Cutting a C₂₄H₁₄ hydrocarbon with one pentagon, four hexagons and one heptagon into fragments: lower bounds in the extended Hubbard model

The molecule is C₂₄H₁₄, with the SMILES C1=CC2=CC=CC3=C2C(=C1)C=C1C(=C3)C2=CC=CC3=C2C1=CC=C3. Its 24 carbons, numbered in that order, have one π orbital each, and the 29 bonds are 1–2–…–10, 11–12–13–14, 15–16–…–24, 1–10, 3–8, 7–14, 9–11, 12–21, 13–15, 15–20 and 19–24. The Hamiltonian is H = −t Σ hᵢⱼ + U Σ nᵢ↑nᵢ↓ + V Σ (nᵢ − 1)(nⱼ − 1), where hᵢⱼ = Σσ (c†ᵢσ cⱼσ + h.c.) hops along a bond. Here t = 1, U = 3 and V = 1 on the bonds, so energies are in units of t.

We bound E₀, the lowest energy of this finite lattice model with 24 π electrons, using interacting pieces of at most seven atoms.

Bounds are rounded outwards (lower ones down, upper ones up, after a tiny safety margin that can shift even round values). Gaps and percentages come from the printed numbers.

From above, the best determinant found, which breaks spin symmetry with |n↑ − n↓| up to 0.30, gives −20.751 and a matrix-product state of bond dimension 300 gives E₀ ≤ −22.715, with a hopping energy of −31.8. For a lower bound, put xᵢ = nᵢ − 1 and qᵢ = xᵢ²/2. Since Σxᵢ = 0, the on-site terms equal 3Σqᵢ, and any multiple μΣxᵢ can be subtracted. If H is cut into pieces, E₀ is at least the sum of their lowest eigenvalues, each taken over all electron numbers N and spins S (Anderson's bound).

Start with the bonds. Each term is shared equally among those of the 29 pieces that contain it. Here μ = 0. Like pieces share a row.

piece | how many | N, S | energy ≥
−h₁₂ + (3/2)(q₁ + q₂) + x₁x₂ | 8 | 2, 0 | −1.7656
−h₂₃ + (3/2)q₂ + q₃ + x₂x₃ | 12 | 2, 0 | −1.8790
−h₃₈ + q₃ + q₈ + x₃x₈ | 9 | 2, 0 | −2.0001

So E₀ ≥ −8×1.7656 − 12×1.8790 − 9×2.0001 = −54.6737. The pieces' ground states disagree: ⟨q₃⟩ is 0.234 in {2, 3} but 0.250 in {3, 8} (the symmetry-averaged trial state has 0.206). Moving a little of a term to the piece where it contributes the higher energy raises the sum.

The next table tunes the shares, then adds a free-electron piece that spans the whole graph (its minimum is −Σ|one-electron levels|), and then lets overlapping pieces trade terms Sᵢ·Sⱼ, xᵢxⱼ and longer hops that cancel in the sum. Each entry has its own tuned μ.

pieces | how many | atoms in each | equal | tuned | free piece | trades | gap/hopping energy | seconds
bonds | 29 | 2 | −54.68 | −54.61 | −32.73 | −32.73 | 31% | 3.1
stars (an atom and its neighbours) | 24 | 3–4 | −30.65 | −27.07 | −26.78 | −26.56 | 12% | 7.5
connected triples | 44 | 3 | −34.79 | −31.99 | −28.32 | −28.05 | 17% | 10
pentagons, hexagons and heptagons | 6 | 5–7 | −28.64 | −28.41 | −26.52 | −26.38 | 12% | 86
connected sets of four | 78 | 4 | −35.49 | −26.58 | −26.40 | −25.55 | 8.9% | 88
bonds with all their neighbours | 29 | 4–6 | −30.75 | −26.15 | −26.01 | −24.46 | 5.5% | 100

For the bonds with all their neighbours, the three steps remove 57%, 2% and 19% of the equal shares' gap. The connected sets of four end above the pentagons, hexagons and heptagons, although the latter have up to seven atoms.

Here is a whole certificate on the pentagons, hexagons and heptagons, with the shares from the column “free piece” rounded. Here μ = 0. Copies are images under the twofold symmetry of H. A piece's slack is its mean in the symmetry-averaged trial state less its bound.

piece | copies | N, S | energy ≥ | slack
−h₁₂ − 0.9h₁,₁₀ − 0.5h₂₃ − 0.1(h₃₈ + h₈₉) − 0.6h₉,₁₀ + 3(q₁ + q₂ + q₁₀) + 1.5q₃ + 0.7q₈ + 1.9q₉ + x₁x₂ + x₁x₁₀ + x₂x₃ + x₉x₁₀ + 0.5(x₃x₈ + x₈x₉) | 2 | 6, 0 | −2.593 | 0.379
−0.3(h₇₈ + h₈₉) − 0.5(h₇,₁₄ + h₉,₁₁) − 0.6(h₁₁,₁₂ + h₁₃,₁₄) − 0.4h₁₂,₁₃ + 1.1(q₇ + q₉) + 1.6q₈ + 3(q₁₁ + q₁₄) + 2.1(q₁₂ + q₁₃) + 0.1(x₈ + x₁₁ + x₁₂ + x₁₃ + x₁₄) + 0.5(x₇x₈ + x₈x₉) + x₇x₁₄ + x₉x₁₁ + x₁₁x₁₂ + x₁₃x₁₄ + 0.9x₁₂x₁₃ | 1 | 7, 1/2 | −2.339 | 0.697
−0.2(h₁₂,₁₃ + h₁₂,₂₁ + h₁₃,₁₅) − 0.3(h₁₅,₂₀ + h₂₀,₂₁) + 0.9(q₁₂ + q₁₃) + 1.8(q₁₅ + q₂₁) + 1.2q₂₀ − 0.1(x₁₂ + x₁₃) + 0.1x₁₂x₁₃ + x₁₂x₂₁ + x₁₃x₁₅ + 0.5(x₁₅x₂₀ + x₂₀x₂₁) | 1 | 5, 1/2 | −0.799 | 0.748
−0.4h₁₅,₁₆ − 0.9h₁₆,₁₇ − h₁₇,₁₈ − 0.5h₁₈,₁₉ − 0.1h₁₉,₂₀ + 1.2q₁₅ + 3(q₁₆ + q₁₇ + q₁₈) + 1.5q₁₉ + 0.9q₂₀ + x₁₅x₁₆ + x₁₆x₁₇ + x₁₇x₁₈ + x₁₈x₁₉ + 0.5(x₁₅x₂₀ + x₁₉x₂₀) | 2 | 6, 0 | −2.327 | 0.342
−0.1(h₁,₁₀ + h₅₆ + h₁₆,₁₇ + h₂₂,₂₃) − 0.5(h₂₃ + h₃₄ + h₇,₁₄ + h₉,₁₁ + h₁₈,₁₉ + h₁₉,₂₄) − 0.8(h₃₈ + h₁₂,₂₁ + h₁₃,₁₅ + h₁₉,₂₀) − 0.4(h₆₇ + h₉,₁₀ + h₁₁,₁₂ + h₁₂,₁₃ + h₁₃,₁₄) − 0.6(h₇₈ + h₈₉ + h₁₅,₁₆ + h₂₁,₂₂) − 0.7(h₁₅,₂₀ + h₂₀,₂₁) − 0.1(x₈ + x₁₁ + x₁₄) | 1 | free | −13.675 | 1.052

So E₀ ≥ −2×2.593 − 2.339 − 0.799 − 2×2.327 − 13.675 = −26.653. The slacks of all copies add up to 3.939, which is this certificate's gap up to rounding, and 27% of that lies in the free piece. The best entry in the table of all the cuts gives −24.46 ≤ E₀ ≤ −22.715.